A spin glass with local fields on the trellis lattice, repeating every 18 sites

The infinite trellis lattice has sites (0,0), (0,1), repeated with periods (2,0) and (1,2), with metric R² = x² + 3y². Spins σ = ±1 have H = −Σ J σσ′ − Σ η σ, with bonds on the pairs at R² = 3 and those at 4. The couplings have periods (6,0) and (3,6). A cell's sites are a (0,0), b (2,0), c (4,0), d (0,1), e (2,1), f (4,1), g (1,2), h (3,2), i (5,2), j (1,3), k (3,3), l (5,3), m (2,4), n (4,4), o (6,4), p (2,5), q (4,5), r (6,5). Two letters name a bond, which may cross into the next cell. Unless listed, J = 1 and η = 0.

Sample 1: J = −1 on ad, be, cp, de, hi, jk; η = −1 on m, n; η = 1 on c, i, l; η = −2 on b, g, k, p, r; η = 2 on h.
Sample 2: J = −1 on be, bq, df, gh, kl, kn, or, pq; η = −1 on c, e, o; η = 1 on b, j, l; η = −2 on n, p; η = 2 on g, k, q.
Sample 3: J = −1 on ac, bq, cf, fh, il, kl, pr; η = −1 on c, j; η = 1 on r; η = −2 on f; η = 2 on k, l, p.
Sample 4: J = −1 on be, cr, fi; η = 1 on i; η = −2 on a, e, q; η = 2 on l.

Bound each sample's ground-state energy per cell, E₀, over all configurations of the infinite lattice.

Per cell, E = −S + 2W, where S is the sum of the strengths |J| and |η|, and W is that sum over the broken (positive) terms. A loop with a negative product of J, or a path [a…b] with a negative product of J and its two end fields, must break one of these terms. If such loops and paths are weighted so that those through each term add to at most its strength, their total weight is at most W. Those tried here repeat no letter, paths have at most 6 terms, and loops must close in the infinite lattice.

Sample 1 has S = 62. Its shortest candidates have 3 terms ([bc], [cr], [gh], [gi], [hi], [hk], [kl], [ln], acp, cpr, deg, fhi, jkm), and the best weights give W ≥ 9. Breaking cp, de, fh, gh, hk, jk, c, i, l in every cell (a single letter is a field) would pay for these, but gives acfd no break. Allowing up to 4, 5 terms (53, 179 candidates) gives 31/3, 11.
The certificate puts weight 1 on acp, fhi, jkm, [cr], [gh], [hk], [kl], bcfe, degi, [iln], [badg]. So E₀ ≥ −62 + 2·11 = −40.
Setting σ = −1 on the whole cell breaks ad, be, cp, de, hi, jk, c, h, i, l, so W = 11 and E₀ = −40. The shortest loops and paths proved 82% of W. A ground state can break terms with spare strength only at zero density, and here these are aq, bq, br, df, eh, gj, jl, jo, kn, lo, mn, mo, mp, no, nq, or, pq, pr, qr, b, m, p, r.

Sample 2 has S = 61. Its shortest candidates have 3 terms ([bc], [bq], [eg], [jo], [kl], [ln], [lo], [nq], abq, apq, bqr, dfi, egh, kmn), and the best weights give W ≥ 9. Breaking ap, bc, bq, df, eg, jo, km, nq, l in every cell would pay for these, but gives abed no break. Allowing up to 4, 5 terms (70, 225 candidates) gives 13, 14.
The certificate puts weight 1 on bqr, dfi, kmn, [eg], [jo], [nq], acpq, morp; 1/2 on [bc], [kl], [ln], abed, bcfe, dehg, ghkj, [bap], [cfhk], [gjlk], [gdap], [kjln]. So E₀ ≥ −61 + 2·14 = −33.
Setting σ = −1 only on a, b, c, p, r breaks ad, aq, cf, df, gh, kl, kn, mp, qr, b, e, n, o, so W = 14 and E₀ = −33. The shortest loops and paths proved 64% of W. Strength is spare on cr, ef, eh, fh, gi, hi, il, jm, lo, no, p, q.

Sample 3 has S = 56. Its shortest candidates have 3 terms ([cf], [cp], [cr], [jk], [jl], [kl], [pr], abq, acp, bqr, cpr, efh, fhi, kln), and the best weights give W ≥ 7. Breaking bq, cf, cp, fh, kl, j, r in every cell would pay for these, but gives gilj no break. Allowing up to 4, 5 terms (30, 86 candidates) gives 9, 10.
The certificate puts weight 1 on bqr, fhi, [cr], [jk], [kl], acpq, bcfe, gilj, morp, [fdap]. So E₀ ≥ −56 + 2·10 = −36.
Setting σ = −1 only on f breaks ac, bq, df, ef, fi, il, kl, pr, c, j, so W = 10 and E₀ = −36. The shortest loops and paths proved 70% of W. Strength is spare on ab, de, dg, di, eg, eh, gh, hk, jm, jo, km, kn, ln, lo, mn, no, nq, f, l, p.

Sample 4 has S = 54. Its shortest candidates have 3 terms (bcr, cpr, dfi, fhi), and the best weights give W ≥ 2. Breaking cr, fi in every cell would pay for these, but gives abed no break. Allowing up to 4, 5 terms (17, 51 candidates) gives 5, 6.
The certificate puts weight 1 on cpr, fhi, bcfe, [edi], [lnq], [egjl]. So E₀ ≥ −54 + 2·6 = −42.
Setting σ = −1 on the whole cell breaks be, cr, fi, i, l, so W = 6 and E₀ = −42. The shortest loops and paths proved 33% of W.

All this took 1 s.